Particular solutions in a convex pentagon

The vertices are A(0, 0), B(6, 2), C(6, 3), D(5, 4) and E(0, 3), anticlockwise. Enclose the lowest eigenvalues of the continuum −∇² with hard walls.

Bounds are rounded outwards (lower ones down, upper ones up), and the relative error ε is rounded up.

In polar coordinates about a corner, with θ = 0 on the next side and continuous across the polygon, write [ν] = J_ν(1.35r) sin νθ. If ν is a multiple of 180°/angle, this vanishes on both adjacent sides. The sum u of the terms below solves −∇²u = 1.35²u exactly, and is fitted to be small on the walls. Every fit starts from an accurate finite-element estimate of the level.

corner | angle | terms | r, θ at (2, 2) | value there
A | 71.57° | 0.17[2.515] − 0.07[5.030] | 2.828, 26.6° | 0.065
B | 108.43° | −0.13[1.660] + 0.19[3.320] + 0.24[4.980] | 4.000, 90.0° | 0.031
C | 135° | 0.12[4/3] + 0.2[8/3] + 0.06[4] + 0.22[16/3] | 4.123, 59.0° | −0.092
D | 123.69° | 0.67[1.455] + 0.44[2.911] + 0.31[4.366] | 3.606, 22.4° | 0.199
E | 101.31° | 1.48[1.777] − 0.9[3.553] + 0.61[5.330] | 2.236, 63.4° | 0.799

side | u at its midpoint, corner by corner | proved bound on its size along the side
AB | −0.0342 + 0.0036 + 0.0156 = −0.0150 | 0.020
BC | −0.0029 + 0.0572 − 0.0363 = 0.0180 | 0.019
CD | −0.0081 − 0.0115 + 0.0243 = 0.0047 | 0.011
DE | −0.0008 − 0.0624 + 0.0531 = −0.0101 | 0.011
EA | 0.0684 − 0.0134 − 0.0584 = −0.0034 | 0.011

On the disc of radius 1.25 about (2, 2), the angular mean of u is 1.002 J₀(1.35r), whose square integrates to 1.002²π×1.25²(J₀² + J₁²), with J₀ = 0.405 and J₁ = 0.577 at the rim. So ‖u‖ ≥ 1.56. Then ε = (wall maximum)√area/‖u‖ ≤ 0.020√15/1.56 ≤ 0.050, and Moler–Payne puts a level between 1.35²/(1 ± ε), in [1.73, 1.92]. It is λ₁, since finite elements prove λ₂ ≥ 2.69. Longer sums, with the wavenumber refitted, give:

terms | relative error ε | lower | upper | time
16 | 0.016 | 1.784 | 1.843 | 0.2 s
24 | 0.0011 | 1.8113 | 1.8153 | 0.3 s
32 | 0.00013 | 1.81305 | 1.81354 | 0.3 s
40 | 7.0×10⁻⁶ | 1.813281 | 1.813308 | 0.4 s
48 | 5.3×10⁻⁷ | 1.8132936 | 1.8132956 | 0.5 s

With one corner left out and all 32 terms placed at the others, ε is 0.012 without D (ν = 1.455), 0.0063 without C (ν = 4/3), 0.0040 without E (ν = 1.777), 0.0030 without B (ν = 1.660) and 0.00075 without A (ν = 2.515).

Higher levels are enclosed in the same way, and numbered by finite-element bounds on their neighbours.

level | the one before ≤ | the next ≥ | ε, 48 terms | enclosure
2 | 1.82 | 4.06 | 2.0×10⁻⁶ | 2.709804 to 2.709816
3 | 2.71 | 5.86 | 7.7×10⁻⁶ | 4.101699 to 4.101763
4 | 4.11 | 6.12 | 2.2×10⁻⁵ | 5.95130 to 5.95157